Band minimum with Rashba spin–orbit coupling and a Zeeman term, in a rectangular lattice with plane group p2mm

A spin-½ particle in the infinite plane has H = p² + 0.5 p₁σy − 0.5 p₂σx + 0.1 σz + V, where p₁ and p₂ are the components of −i∇ along ∇x and across it (on the side of ∇y), and

V = −0.4 C₁ + 0.4 C₂
C₁ = cos y
C₂ = cos x cos y

The coordinates are the phases bᵢ·r of the cell's reciprocal basis, so ∇² = ∂x² + 2∂y², with energies in units of ħ²b₁²/2m. Reciprocal vectors G = (h, j) have integer entries, and |G|² = h² + 2j². Bound its least energy E₁ over all Bloch vectors.

Bounds are rounded outwards (lower ones down, upper ones up), and squared distances are rounded up. Percentages come from the printed numbers.

Term by term, V ≥ v = −(0.4×1 + 0.4×1) = −0.8. First bound E₀, the least energy of p² + V, whose eigenfunction is positive and so fully symmetric.

function | t = p² | mean square
f₁ = 1 | 0 | 1
f₂ = cos x | 1 | 1/2
f₃ = cos y | 2 | 1/2
f₄ = cos x cos y | 3 | 1/4
f₅ = cos 2y | 8 | 1/2
f₆ = cos x cos 2y | 9 | 1/4

C₁f₁ = f₃
C₂f₁ = f₄
Vf₁ = −0.4 f₃ + 0.4 f₄
C₁f₃ = (1/2) f₁ + (1/2) f₅
C₂f₃ = (1/2) f₂ + (1/2) f₆
Vf₃ = −0.2 f₁ + 0.2 f₂ − 0.2 f₅ + 0.2 f₆

Orthogonal to f₁ and f₃, p² + V ≥ t + v ≥ 1 − 0.8 = 0.2. So E = −0.06 is a lower bound if the Schur complement of p² + V − E on f₁ and f₃ is nonnegative. Each other function lowers that by at most the product of its couplings over t + v − E, which leaves [[a, b], [b, c]], with
a = 0.06 − 0.04/2.26 ≥ 0.0423
c = 1.03 − 0.02/0.26 − 0.02/7.26 − 0.01/8.26 ≥ 0.9491
b = −0.2
As a > 0 and ac ≥ b², E₀ ≥ −0.06. From above, f₁ + u f₃ has energy (−0.4 u + u²)/(1 + 0.5 u²), and u = 0.2 gives E₀ ≤ −0.039. More functions give −0.0545 ≤ E₀ ≤ −0.0544.

Without V the least energy is min [p² − √(0.25 p² + 0.01)] = −0.1025, so E₁ ≥ −0.903. Multiplying the minimizing spinor plane wave by that eigenfunction gives E₁ ≤ E₀ − 0.1025 ≤ −0.156. Completing squares, H = (p₁ + 0.25σy)² + (p₂ − 0.25σx)² − 0.125 + 0.1σz + V. A gauge field, even a matrix one, can't bring the kinetic energy below that of the spinor's modulus, so this diamagnetic inequality gives E₁ ≥ E₀ − 0.125 − 0.1 ≥ −0.280. Or give a share s of p² to the spin terms and the rest to V, and add the two parts' least energies. These rows include the best of s = 0.1, 0.2, …, 0.9:

s | spin part ≥ | lattice part ≥ | E₁ ≥
0.3 | −0.221 | −0.080 | −0.301
0.5 | −0.145 | −0.114 | −0.259
0.7 | −0.118 | −0.194 | −0.312

V's symmetries, with the spin turned to match and time reversed for each reflection, leave 1/4 of the zone, a quadrilateral with corners Γ = (0, 0), X = (1/2, 0), Y = (0, 1/2) and S = (1/2, 1/2). Keep 86 spinor waves, and use H ≥ p² − 0.5 |p| − 0.9 on the rest, with |p| ≥ |G| − max |k|, in a Schur complement at energy 0.8, to get a lower matrix. Cut the domain into cells, and let μ be the lower matrix's least eigenvalue at k, which is at most the lowest band there. For any point c, μ − |k − c|² is concave in k, so its least value at the corners bounds the whole cell. With rounded entries, eight triangles give E₁ ≥ −0.184:

corners | μ there | c | squared distance to c | least difference
Γ, (0, 1/4), (1/8, 1/8) | −0.162, −0.139, −0.161 | (0, 0.1) | 0.020, 0.045, 0.017 | −0.184
Γ, (1/4, 0), (1/8, 1/8) | −0.162, −0.159, −0.161 | (0.12, 0.03) | 0.017, 0.019, 0.019 | −0.180
(0, 1/4), Y, (1/4, 1/4) | −0.139, 0.000, −0.116 | (0.08, 0.25) | 0.007, 0.132, 0.029 | −0.146
(1/8, 1/8), (0, 1/4), (1/4, 1/4) | −0.161, −0.139, −0.116 | (0.09, 0.16) | 0.004, 0.025, 0.042 | −0.165
(1/8, 1/8), (1/4, 0), (1/4, 1/4) | −0.161, −0.159, −0.116 | (0.22, 0.08) | 0.014, 0.014, 0.059 | −0.175
(1/4, 0), X, (1/4, 1/4) | −0.159, −0.096, −0.116 | (0.25, 0.08) | 0.013, 0.076, 0.058 | −0.174
(1/4, 1/4), Y, S | −0.116, 0.000, 0.092 | (0.2, 0.3) | 0.008, 0.120, 0.170 | −0.124
(1/4, 1/4), X, S | −0.116, −0.096, 0.092 | (0.4, 0.16) | 0.039, 0.062, 0.242 | −0.158

Ritz's value at about (0.148, 0), found by the bisection below, gives E₁ ≤ −0.163612. The slack is the distance to the best upper bound, as a share of E₀ − E₁ ≈ 0.109. Now bisect the worst cell repeatedly, each half keeping its parent's bound if that is better. Here the corner values and distances aren't rounded.

method | E₁ ≥ | slack | time
diamagnetic | −0.280 | 107% | –
sharing, s = 0.5 | −0.259 | 88% | –
two triangles | −0.244 | 74% | 21 ms
eight triangles | −0.183 | 18% | 0.1 s
30 triangles | −0.1653 | 1.5% | 0.4 s
120 triangles | −0.163629 | 0.016% | 1.8 s

So −0.163629 ≤ E₁ ≤ −0.163612. At Γ the band is at least −0.1616, so the minimum isn't there. The spin terms gain between 1.06 and 1.07 times what they do without V. At other couplings:

spin–orbit terms times | E₀ − E₁ | without V | a near-best k
0.5 | [0.101, 0.102] | 0.100 | (0, 0)
1 | [0.109, 0.110] | 0.103 | (0.15, 0)
1.5 | [0.173, 0.174] | 0.158 | (0.35, 0)